Electrons at fillings 1/7, 1/4 and 2/5 of the n = 1 Landau level, with bare Coulomb repulsion

Spin-polarized electrons on the infinite plane are confined to the n = 1 Landau level, with ν particles per flux quantum. Lengths are in magnetic lengths ℓ, and energies in e²/ℓ. The pair potential is v(r) = 1/r, with transform v̂(k) = 2π/k. The level's form factor is F = 1 − (1/2)x, with x = k². We bound ε, the least interaction energy per particle less the uniform mean field, in this projected model.

Bounds are rounded outwards: lower ones and their terms down, and upper ones (the trial states' energies) up. Gaps and percentages come from the printed numbers.

The guiding centres Rⱼ have a structure factor s = ⟨|Σⱼ exp(ik·Rⱼ)|²⟩/N ≥ 0, averaged over angles and without the mean density's peak. Write x = k² and [f] = ∫s f exp(−x/2) dx. A particle has on average aₘ = 2ν − 2(−1)ᵐ + [Lₘ] ≥ 0 partners of relative angular momentum m, with Laguerre's Lₘ(x). The statistics make aₘ = 0 for even m. With U = (1 − (1/2)x)²/(2√x), ε = ε₀ + [U]/2, where ε₀ = −½∫U exp(−x/2) dx = −0.469993, rounded down. Since s ≥ 0, any W ≤ U has [W] ≤ [U]. A certificate is a W whose moment the constraints bound from below. Interval arithmetic proves each inequality for all x > 0.

Those are the pair constraints. For three-fermion operators O, ⟨O†O + OO†⟩ ≥ 0 gives matrix conditions on the same unknowns. T2 is for a pair with odd m and a hole with angular momentum j about it, up to some m + j. Its diagonal is aₘ/4 + [ψ] ≥ 1, where ψ = 2(i!/(i + l)!) xˡ Lᵢ⁽ˡ⁾(x)² exp(−x/2), i = min(m, j) and l = |m − j|. T1 is for three particles, up to some total angular momentum, and starts with 3a₁ + a₃ ≥ 16 − 16/(3ν).

ν = 1/7.
W = 0.2428L₀ + 0.0932L₁ + 0.1559L₂ + 0.0475L₃ + 0.0169L₄ + 0.0056L₅ = 0.5619 − 0.6431x + 0.4558x²/2 − 0.1711x³/6 + 0.0449x⁴/24 − 0.0056x⁵/120 ≤ U

x | 0.5 | 1.3 | 2 | 5.1 | 7 | 13.1
U | 0.3977 | 0.0537 | 0 | 0.5319 | 1.181 | 4.255
W | 0.2939 | 0.0535 | −0.0124 | 0.5316 | 1.154 | 4.231

So [W] = 0.5386 − 1.1238ν + 0.0932a₁ + 0.0475a₃ + 0.0056a₅, and ε ≥ −0.47000 + 0.18902 = −0.28098.

ν = 1/4. Use T2 for m = 1 and j = 2, with ψ = x(2 − x)² exp(−x/2).
W = 0.0987L₀ + 0.00905L₁ + 0.0874L₂ + 0.0072L₃ + 0.0298ψ = 0.20235 − 0.20545x + 0.109x²/2 − 0.0072x³/6 + 0.0298ψ ≤ U

x | 0.5 | 1 | 2 | 4 | 7.1 | 10.9 | 15
U | 0.3977 | 0.1250 | 0 | 0.2500 | 1.220 | 2.999 | 5.454
W | 0.1392 | 0.0683 | −0.0002 | 0.2403 | 1.220 | 2.995 | 5.375

So [W] = 0.3695 − 0.4047ν + 0.0016a₁ + 0.0072a₃ + 0.0298(a₁/4 + [ψ] − 1), and ε ≥ −0.47000 + 0.13416 = −0.33584.

ν = 2/5. Use T2 for m = 1 and j = 2, with ψ = x(2 − x)² exp(−x/2). The optimum with pair constraints alone violates it, with a₁/4 + [ψ] = 0.705.
W = 0.1L₀ + 0.011L₁ + 0.087L₂ + 0.007L₃ + 0.032ψ = 0.205 − 0.206x + 0.108x²/2 − 0.007x³/6 + 0.032ψ ≤ U

x | 0.5 | 1 | 1.9 | 4 | 6.4 | 12.4
U | 0.3977 | 0.1250 | 0.0009 | 0.2500 | 0.9566 | 3.839
W | 0.1434 | 0.0712 | 0.0008 | 0.2396 | 0.9542 | 3.816

So [W] ≥ 0.20866 + 0.006a₃ + 0.032(a₁/4 + [ψ] − 1) + 0.001(3a₁ + a₃ − 8/3), and ε ≥ −0.47000 + 0.10433 = −0.36567.

Upper bounds come from Hartree–Fock states. Uniform occupation gives νε₀, and each density wave adds its direct energy less its exchange.

State | ν = 1/7 | ν = 1/4 | ν = 2/5
uniform occupation | −0.0671 | −0.1174 | −0.1879
stripes | −0.2229 (period 6) | −0.2752 (period 5.2) | −0.3232 (period 5.1)
triangular Wigner crystal | −0.2611 | −0.3026 | −0.3263
triangular crystal of 2-particle bubbles | −0.1814 | −0.2731 | −0.3322
triangular crystal of 3-particle bubbles | – | −0.2188 | −0.3146

Optimized lower bounds follow, first from the pair constraints up to a given m, and last with one group of them left out.

Constraints | ν = 1/7 | ν = 1/4 | ν = 2/5 | Time
s ≥ 0 alone | −0.4700 | −0.4700 | −0.4700 | –
m ≤ 1 | −0.4700 | −0.4700 | −0.4700 | 0.05 s
m ≤ 3 | −0.3026 | −0.3375 | −0.3700 | 0.05 s
m ≤ 5 | −0.2807 | −0.3317 | −0.3698 | 0.06 s
m ≤ 7 | −0.2740 | −0.3317 | −0.3695 | 0.1 s
m ≤ 11 | −0.2716 | −0.3312 | −0.3692 | 0.2 s
m ≤ 15 | −0.2715 | −0.3308 | −0.3691 | 0.2 s
m ≤ 19 | −0.2715 | −0.3307 | −0.3691 | 0.2 s
pairs and T1 to 15 | −0.2715 | −0.3307 | −0.3662 | 0.2 s
pairs and T2 to 4 | −0.2715 | −0.3307 | −0.3650 | 0.1 s
pairs and T2 to 10 | −0.2714 | −0.3289 | −0.3582 | 0.3 s
pairs and T1 to 15 and T2 to 16 | −0.2712 | −0.3247 | −0.3553 | 1.1 s
m ≤ 19 without the statistics' zeros | −0.2715 | −0.3312 | −0.3695 | –
m ≤ 19 without aₘ ≥ 0 | −0.3335 | −0.3506 | −0.3745 | –

With gaps relative to the best trial state's gain over uniform occupation:
At ν = 1/7, −0.2712 ≤ ε ≤ −0.2611 (5.2%); T1 and T2 close 2.9% of the gap that pairs leave.
At ν = 1/4, −0.3247 ≤ ε ≤ −0.3026 (12%); T1 and T2 close 21% of the gap that pairs leave.
At ν = 2/5, −0.3553 ≤ ε ≤ −0.3322 (16%); T1 and T2 close 37% of the gap that pairs leave.

The first amplitudes at the relaxations' optima are uncertified, and 0 means under 0.0005.

m | 1 | 3 | 5 | 7
pseudopotential Vₘ | 0.415 | 0.315 | 0.232 | 0.194
ν = 1/7: aₘ with pair constraints | 0 | 0 | 0 | 0
with T1 and T2 | 0 | 0 | 0 | 0
in the best trial state | 0 | 0.01 | 0.10 | 0.39
ν = 1/4: aₘ with pair constraints | 0 | 0 | 0.60 | 5.27
with T1 and T2 | 0 | 0 | 2.32 | 1.03
in the best trial state | 0.06 | 0.54 | 1.42 | 1.78
ν = 2/5: aₘ with pair constraints | 0.64 | 0 | 5.15 | 1.72
with T1 and T2 | 1.02 | 0.25 | 2.98 | 1.78
in the best trial state | 1.14 | 0.86 | 1.68 | 2.07